A ladder of bounds on the lowest ¹A₁′, ³E₁′ and ¹E₁′ levels of LiH₅⁶⁺ (centred pentagon, R = 1.5 bohr)

Two electrons move in the continuum around fixed nuclei: H(1), H(2), H(3), H(4) and H(5) go round a regular pentagon, at a distance R from Li at its centre, where R = 1.5. In atomic units Ĥ = h₁ + h₂ + 1/r₁₂, with h = −∇²/2 − 3/r_Li − 1/r_H(1) − 1/r_H(2) − 1/r_H(3) − 1/r_H(4) − 1/r_H(5). Energies omit the nuclear repulsion, 5·3/1.5 + 5·1/1.7633 + 5·1/2.8532 ≈ 14.588. The point group is D5h, with Li at (0, 0, 0) and H(1) at (1.50, 0, 0) and the others placed by symmetry. In each of the sectors ¹A₁′ (totally symmetric), ³E₁′ (transforming like x) and ¹E₁′, the levels are E₀ ≤ E₁ ≤ …, with each multiplet counted once. Enclose E₀.

Bounds are rounded outwards (lower ones and ρ down, upper ones up). Percentage gaps come from the printed numbers.

The simplest bound unites the centres. With the hydrogen-like g_A = −∇²/2 − 8/r_A, h = (3/8)g_Li + (1/8)g_H(1) + (1/8)g_H(2) + (1/8)g_H(3) + (1/8)g_H(4) + (1/8)g_H(5), so dropping the repulsion and filling each g's shells gives at least −64 for singlets (1s²) and −40 for triplets (1s 2s). The states of h below −1.51 are counted by the eigenvalues above 1 of its Birman–Schwinger kernel. Expanding that in 1710 Sturmians, with a bound on the rest, shows that eigenvalue number 29 is at most 0.986, so there are only 28: 5×a₁′ + 4×e₁′ + 3×a₂″ + 3×e₂′ + 2×e₁″ + e₂″. Gaussian orbitals |i⟩ approximate those, and 2×a₂″ + 3×a₁′ + 2×e₂′ + e₁″ + e₁′ more allow for correlation. Bounds on their residuals prove h ≥ Σ eᵢ|i⟩⟨i| − 1.51(1 − P), where P projects on all 41. These are the main ones used below, with their radius about the centre of charge, their mean inverse distance from each kind of centre (which shows where they sit) and their e:

orbital | √⟨r²⟩ | ⟨1/r_Li⟩ | ⟨1/r_H(1)⟩ | e
1a₁′ | 0.577 | 3.00 | 0.67 | −7.840
1e₁′ | 1.38 | 0.91 | 0.71 | −4.453
2a₁′ | 1.58 | 1.05 | 0.68 | −4.163
3a₁′ | 1.9 | 0.65 | 0.50 | −2.678
2e₁′ | 2.3 | 0.67 | 0.50 | −2.511
4a₁′ | 2.8 | 0.60 | 0.42 | −2.256
3e₁′ | 2.7 | 0.44 | 0.42 | −1.858
4e₁′ | 3.8 | 0.41 | 0.34 | −1.564

¹A₁′ has 8·9/2 (a₁′⊗a₁′) + 5·6/2 (e₁′⊗e₁′) + 5·6/2 (a₂″⊗a₂″) + 5·6/2 (e₂′⊗e₂′) + 3·4/2 (e₁″⊗e₁″) + 1·2/2 (e₂″⊗e₂″) = 88 configurations. ³E₁′ has 8·5 (a₁′⊗e₁′) + 5·5 (e₁′⊗e₂′) + 5·3 (a₂″⊗e₁″) + 5·4/2 (e₂′⊗e₂′) + 3·1 (e₁″⊗e₂″) = 93 configurations. ¹E₁′ has 8·5 (a₁′⊗e₁′) + 5·5 (e₁′⊗e₂′) + 5·3 (a₂″⊗e₁″) + 5·6/2 (e₂′⊗e₂′) + 3·1 (e₁″⊗e₂″) + 1·2/2 (e₂″⊗e₂″) = 99 configurations. Without repulsion a configuration has its bare energy, the sum of its e. A state with an electron outside P is only known to lie above −7.840 − 1.51 = −9.350, a ceiling on every bound from these orbitals. Bazley's projection restores part of the repulsion: by Cauchy–Schwarz, 1/r₁₂ is at least the operator that is (Q r₁₂ Q)⁻¹ on a set Q of configurations and 0 elsewhere, so that replacement lowers every level.

Alone in Q, a configuration is lifted by 1/⟨r₁₂⟩, which is less than its true ⟨1/r₁₂⟩, while the others stay at their bare energies. The lowest few are:

sector | configuration | bare | ⟨r₁₂⟩ | bare + 1/⟨r₁₂⟩ | ⟨1/r₁₂⟩
¹A₁′ | (1a₁′)² | −7.840 − 7.840 = −15.680 | 0.7295 | −14.31 | 1.87
¹A₁′ | 1a₁′ 2a₁′ | −7.840 − 4.163 = −12.003 | 1.547 | −11.36 | 0.945
¹A₁′ | 1a₁′ 3a₁′ | −7.840 − 2.678 = −10.518 | 1.895 | −9.99 | 0.636
¹A₁′ | 1a₁′ 4a₁′ | −7.840 − 2.256 = −10.096 | 2.687 | −9.72 | 0.543
³E₁′ | 1a₁′ 1e₁′ | −7.840 − 4.453 = −12.293 | 1.459 | −11.61 | 0.797
³E₁′ | 1a₁′ 2e₁′ | −7.840 − 2.511 = −10.351 | 2.231 | −9.90 | 0.583
³E₁′ | 1a₁′ 3e₁′ | −7.840 − 1.858 = −9.698 | 2.596 | −9.31 | 0.440
³E₁′ | 1a₁′ 4e₁′ | −7.840 − 1.564 = −9.404 | 3.616 | −9.13 | 0.372
¹E₁′ | 1a₁′ 1e₁′ | −7.840 − 4.453 = −12.293 | 1.325 | −11.54 | 0.956
¹E₁′ | 1a₁′ 2e₁′ | −7.840 − 2.511 = −10.351 | 2.190 | −9.89 | 0.684
¹E₁′ | 1a₁′ 3e₁′ | −7.840 − 1.858 = −9.698 | 2.594 | −9.31 | 0.444
¹E₁′ | 1a₁′ 4e₁′ | −7.840 − 1.564 = −9.404 | 3.603 | −9.13 | 0.413

With Q made of all configurations of the lowest orbitals (64 s in all), each sector's first two levels are bounded as follows:

orbitals | size of Q in ¹A₁′ | E₀ ≥ | E₁ ≥ | size of Q in ³E₁′ | E₀ ≥ | E₁ ≥ | size of Q in ¹E₁′ | E₀ ≥ | E₁ ≥
1 | 1 | −14.310 | −12.003 | 0 | −12.293 | −10.351 | 0 | −12.293 | −10.351
3 | 2 | −14.301 | −12.003 | 1 | −11.608 | −10.351 | 1 | −11.539 | −10.351
4 | 4 | −14.240 | −11.285 | 2 | −11.598 | −10.351 | 2 | −11.538 | −10.351
5 | 5 | −14.236 | −11.283 | 2 | −11.598 | −10.351 | 2 | −11.538 | −10.351
8 | 9 | −14.232 | −11.281 | 4 | −11.595 | −10.351 | 5 | −11.530 | −10.351
13 | 16 | −14.210 | −11.246 | 11 | −11.566 | −9.872 | 12 | −11.490 | −9.844
20 | 24 | −14.207 | −11.246 | 22 | −11.565 | −9.870 | 25 | −11.488 | −9.842
28 | 41 | −14.202 | −11.245 | 43 | −11.559 | −9.850 | 47 | −11.477 | −9.816
34 | 60 | −14.151 | −11.196 | 64 | −11.555 | −9.847 | 70 | −11.471 | −9.812
41 | 88 | −14.094 | −11.166 | 93 | −11.541 | −9.823 | 99 | −11.449 | −9.777

For a normalized ψ of K symmetrized correlated Gaussians, λ = ⟨Ĥ⟩ is an upper bound and r = (Ĥ − λ)ψ is the residual. If λ < ρ ≤ E₁, then (Ĥ − E₀)(Ĥ − ρ) ≥ 0, which gives Temple's E₀ ≥ λ − ‖r‖²/(ρ − λ). Even with half its kinetic energy, h is certified to stay above −14.1. So with T the electrons' kinetic energy and any s > 0, Ĥ + c ≥ (T + s)/2 for c = 28.2 + s/2. Dividing the product by Ĥ + c discounts the residual's short wavelengths, and gives the weighted bound E₀ ≥ λ − μ(ρ + c)/(ρ − λ) for a certified μ ≥ 2⟨r|(T + s)⁻¹|r⟩. Both norms are rounded up far enough to cover the rounding of λ.

¹A₁′ has ρ = −11.166, s = 5 and c = 30.7:

K | λ | ‖r‖² | μ | Temple's bound | weighted bound | seconds
1 | −13.181 | 40.4 | 1.35 | −33.3 | −26.269 | 0.2
2 | −13.761 | 35.9 | 0.397 | −27.6 | −16.750 | 0.3
4 | −13.905 | 23.0 | 0.111 | −22.31 | −14.697 | 0.7
8 | −13.944 | 12.9 | 0.0239 | −18.59 | −14.113 | 1.8
16 | −13.9532 | 5.56 | 0.00309 | −15.95 | −13.9749 | 4.6
32 | −13.95449 | 2.25 | 0.000261 | −14.762 | −13.95632 | 14
64 | −13.954585 | 0.682 | 1.75×10⁻⁵ | −14.200 | −13.954708 | 51

In the last row ρ − λ = 2.788585, so the weighted bound subtracts 1.75×10⁻⁵·19.534/2.788585 ≤ 0.000123.

³E₁′ has ρ = −9.823, s = 10 and c = 33.2:

K | λ | ‖r‖² | μ | Temple's bound | weighted bound | seconds
1 | −10.818 | 22.7 | 0.883 | −33.7 | −31.564 | 0.2
2 | −11.342 | 22.9 | 0.292 | −26.5 | −15.836 | 0.3
4 | −11.462 | 16.1 | 0.0877 | −21.29 | −12.713 | 0.6
8 | −11.511 | 9.30 | 0.0229 | −17.03 | −11.829 | 1.7
16 | −11.5220 | 4.66 | 0.00429 | −14.27 | −11.5811 | 4.3
32 | −11.52383 | 1.83 | 0.000630 | −12.60 | −11.53249 | 13
64 | −11.52410 | 0.800 | 8.09×10⁻⁵ | −11.995 | −11.52522 | 47

In the last row ρ − λ = 1.70110, so the weighted bound subtracts 8.09×10⁻⁵·23.377/1.70110 ≤ 0.00112.

¹E₁′ has ρ = −9.777, s = 10 and c = 33.2:

K | λ | ‖r‖² | μ | Temple's bound | weighted bound | seconds
1 | −10.695 | 24.6 | 0.927 | −37.5 | −34.348 | 0.2
2 | −11.230 | 24.0 | 0.298 | −27.8 | −16.034 | 0.3
4 | −11.357 | 16.9 | 0.0882 | −22.1 | −12.665 | 0.6
8 | −11.398 | 7.99 | 0.0248 | −16.33 | −11.757 | 1.6
16 | −11.4103 | 4.76 | 0.00567 | −14.33 | −11.4917 | 4.3
32 | −11.4128 | 1.85 | 0.000765 | −12.55 | −11.4238 | 14
64 | −11.41314 | 0.900 | 9.57×10⁻⁵ | −11.964 | −11.41452 | 45

In the last row ρ − λ = 1.63614, so the weighted bound subtracts 9.57×10⁻⁵·23.423/1.63614 ≤ 0.00138.

Here are the lower bounds together. In brackets is each one's gap to the best upper bound, relative to the ionization energy (the ion's ground energy, from a separate trial function, less this level's upper bound: −7.837 + 13.954 = 6.117 for ¹A₁′, −7.837 + 11.524 = 3.687 for ³E₁′, −7.837 + 11.413 = 3.576 for ¹E₁′).

method | ¹A₁′ | ³E₁′ | ¹E₁′
united centres | −64 (818%) | −40 (772%) | −64 (1471%)
bare | −15.680 (28%) | −12.293 (21%) | −12.293 (25%)
Bazley, one configuration | −14.310 (5.8%) | −11.608 (2.3%) | −11.539 (3.5%)
Bazley, 41 orbitals | −14.094 (2.3%) | −11.541 (0.46%) | −11.449 (1.0%)
Temple | −14.200 (4.0%) | −11.995 (13%) | −11.964 (15%)
weighted | −13.954708 (0.0020%) | −11.52522 (0.030%) | −11.41452 (0.039%)
E₀ ∈ | [−13.954708, −13.954585] | [−11.52522, −11.52410] | [−11.41452, −11.41314]

³E₁′ − ¹A₁′ is in [2.429365, 2.430608], and the first row whose bound on ³E₁′ proves that order is "bare". ¹E₁′ − ¹A₁′ is in [2.540065, 2.541568], and the first row whose bound on ¹E₁′ proves that order is "bare". Adding at least 14.587 for the centres puts ¹A₁′ above 0.632, at least 7.854 above separated ground-state Li⁺ + H⁺ + H⁺ + H⁺ + H⁺ + H⁺ (at most −(3 − 5/16)² ≤ −7.222, by a screened 1s² trial function). Adding at least 14.587 for the centres puts ³E₁′ above 3.061, at least 8.061 above separated ground-state Li²⁺ + H + H⁺ + H⁺ + H⁺ + H⁺ (−9/2 − 1/2 = −5). The lowest triplet is ³E₁′, as the same methods give ³A₁′ ≥ −11.323, ³A₂″ ≥ −10.918, ³E₂′ ≥ −10.517 and at least −9.964 in every other sector. The last trial functions have these means, which are not bounds (Σ runs over the electrons, and equivalent centres are averaged):

state | kinetic energy | r₁₂ | 1/r₁₂ | Σ1/r_Li | Σ1/r_H(1)
¹A₁′ | 7.302 | 0.859 | 1.569 | 5.375 | 1.340
³E₁′ | 5.893 | 1.57 | 0.734 | 3.770 | 1.368
¹E₁′ | 5.992 | 1.51 | 0.805 | 3.799 | 1.363